A lower bound from overlapping impurity models for 2,2′-binaphthyl in the Hubbard model

The molecule is C₂₀H₁₄, with the SMILES c1ccc2cc(-c3ccc4ccccc4c3)ccc2c1. Its 20 carbons, numbered in that order, have one π orbital each, and the 23 bonds are 1–2–…–16, 17–18–19–20, 1–20, 4–19, 6–17, 7–16 and 10–15. The Hamiltonian is H = −t Σ hᵢⱼ + U Σ nᵢ↑nᵢ↓, where hᵢⱼ = Σσ (c†ᵢσ cⱼσ + h.c.) hops along a bond. Here t = 1 and U = 1, so energies are in units of t.

We bound E₀, the lowest energy of this finite lattice model with 20 π electrons, by writing H as small impurity models plus free electrons.

Bounds are rounded outwards (lower ones down, upper ones up). Gaps and their percentages come from the printed numbers.

The Hückel levels are ±2.420, ±2.270, ±1.886, ±1.509, ±1.336, ±1.280, ±1.133, ±0.859, ±0.664 and ±0.521, so 20 free electrons close a shell below a gap of 1.042. The best determinant found gives −22.755 and a matrix-product state of bond dimension 320 gives E₀ ≤ −23.078. The difference, 0.323, serves as the correlation energy.

Let P be the spin-summed density matrix of free electrons at a temperature τ. For τ = 0.3, the best of seven tried for single atoms, the chemical potential is 0.00 and the occupations, each rounded from its full value, are over 1.99 (×3), 1.99, 1.98, 1.97, 1.96, 1.89, 1.80, 1.70, 0.30, 0.20, 0.11, 0.04, 0.03, 0.02, 0.01 and under 0.01 (×3). In P, atom i is tied to just one other orbital, its bath fᵢ ∝ Σ Pᵢⱼcⱼ over j ≠ i. Since n↑n↓ = 0.5(n − 1)² + 0.5(n − 1), we take from H, for each atom, the two-orbital piece 0.5(nᵢ − 1)² − vΣσ(c†ᵢσfᵢσ + h.c.), with fᵢ normalized. What remains has no interaction, and the lowest energies of all the parts add up to a lower bound, although the fᵢ overlap. A piece's lowest energy is 0.25 − √(0.0625 + 4v²). Below, fᵢ is row i of 100P, rounded and without its smallest entries, for the first of the equivalent atoms; v is tuned; and the slack is the piece's mean in the symmetry-averaged trial state less its bound.

atoms | fᵢ ∝ | v | energy ≥ | slack
1, 12 | 67c₂₀ + 61c₂ − 21c₄ − 12c₁₈ + 9c₆ − 3c₈ − 3c₁₆ | 0.37 | −0.5311 | 0.021
2, 13 | 67c₃ + 61c₁ − 21c₁₉ − 12c₅ + 11c₁₇ | 0.56 | −0.8976 | 0.012
3, 14 | 67c₂ + 54c₄ − 27c₂₀ − 10c₆ + 3c₈ + 3c₁₆ | 0.29 | −0.3816 | 0.030
4, 15 | 56c₅ + 54c₃ + 49c₁₉ − 21c₁ − 20c₁₇ − 5c₇ | 0.61 | −0.9954 | 0.013
5, 16 | 60c₆ + 56c₄ − 25c₁₈ − 13c₁₆ − 12c₂ − 11c₈ + 6c₁₀ − 3c₁₂ + 3c₁₄ | 0.28 | −0.3633 | 0.032
6, 7 | 60c₅ + 55c₁₇ + 41c₇ − 19c₁₉ − 10c₃ + 9c₁ − 7c₉ − 5c₁₅ + 3c₁₁ | 0.4 | −0.5882 | 0.024
8, 17 | 69c₉ + 55c₇ − 20c₁₅ − 13c₁₁ − 11c₅ + 11c₁₃ − 10c₁₇ + 5c₁₉ − 3c₁ + 3c₃ | 0.37 | −0.5311 | 0.019
9, 18 | 69c₈ + 54c₁₀ − 25c₁₆ − 12c₁₂ − 7c₆ | 0.38 | −0.5501 | 0.022
10, 19 | 55c₁₁ + 54c₉ + 49c₁₅ − 21c₁₃ − 19c₇ + 6c₅ + 5c₁₇ − 3c₁₉ | 0.45 | −0.6841 | 0.020
11, 20 | 67c₁₂ + 55c₁₀ − 27c₁₄ − 13c₈ + 3c₆ | 0.39 | −0.5691 | 0.020

The 20 pieces add up to at least −12.1832. H's one-body matrix less theirs has eigenvalues e = ±1.550, ±1.335, ±1.010, ±0.645, ±0.503, ±0.448, ±0.213, ±0.014, ±0.007 and ±0.001, and the remainder is Σ e(n − 1) over those orbitals. With 20 electrons Σ e(n − 1) is at least −11.452, so E₀ ≥ −11.452 − 12.1832 = −23.6352. The 20 pieces' slacks add up to 0.426, which is 76% of the 0.5572 between this and the upper bound. The pieces take so much hopping that the gap at the Fermi level shrinks from 1.042 to almost nothing in the remainder.

With P unrounded, τ sets how far the baths reach. A piece can also be a bond with its baths (orthogonalized to it and each other), any one-body terms and tuned shares of U. Each bound is found and verified in about 0.2 s for atoms and 1.3 s for bonds, and gaps are shares of the correlation energy.

τ | neighbours' share of Σ Pᵢⱼ², i ≠ j | E₀ ≥ from 20 atoms | gap | E₀ ≥ from 23 bonds | gap
0.1 | 86% | −23.704 | 194% | −23.284 | 64%
0.2 | 88% | −23.652 | 178% | −23.278 | 62%
0.3 | 90% | −23.620 | 168% | −23.286 | 64%
0.5 | 95% | −23.757 | 210% | −23.330 | 78%
0.7 | 97% | −24.023 | 293% | −23.385 | 95%
1 | 99% | −24.293 | 376% | −23.444 | 113%
2 | 99.9% | −24.589 | 468% | −23.528 | 139%

Without baths, the bounds and gaps are −27.756 (1448%) for atoms, −26.492 (1057%) for bonds, −24.961 (583%) for triples and −23.891 (252%) for connected sets of four. At best, −23.278 ≤ E₀ ≤ −23.078. At other U, the best of those temperatures give:

U | best determinant | E₀ ≤ | τ | E₀ ≥ from atoms | gap | τ | E₀ ≥ from bonds | gap
0.5 | −25.255 | −25.336 | 0.2 | −25.496 | 198% | 0.1 | −25.387 | 63%
2 | −17.755 | −19.057 | 0.5 | −20.571 | 116% | 0.7 | −19.620 | 43%
4 | −10.625 | −13.050 | 1 | −16.019 | 122% | 1 | −14.064 | 42%
8 | −5.629 | −7.319 | 2 | −10.394 | 182% | 2 | −8.273 | 56%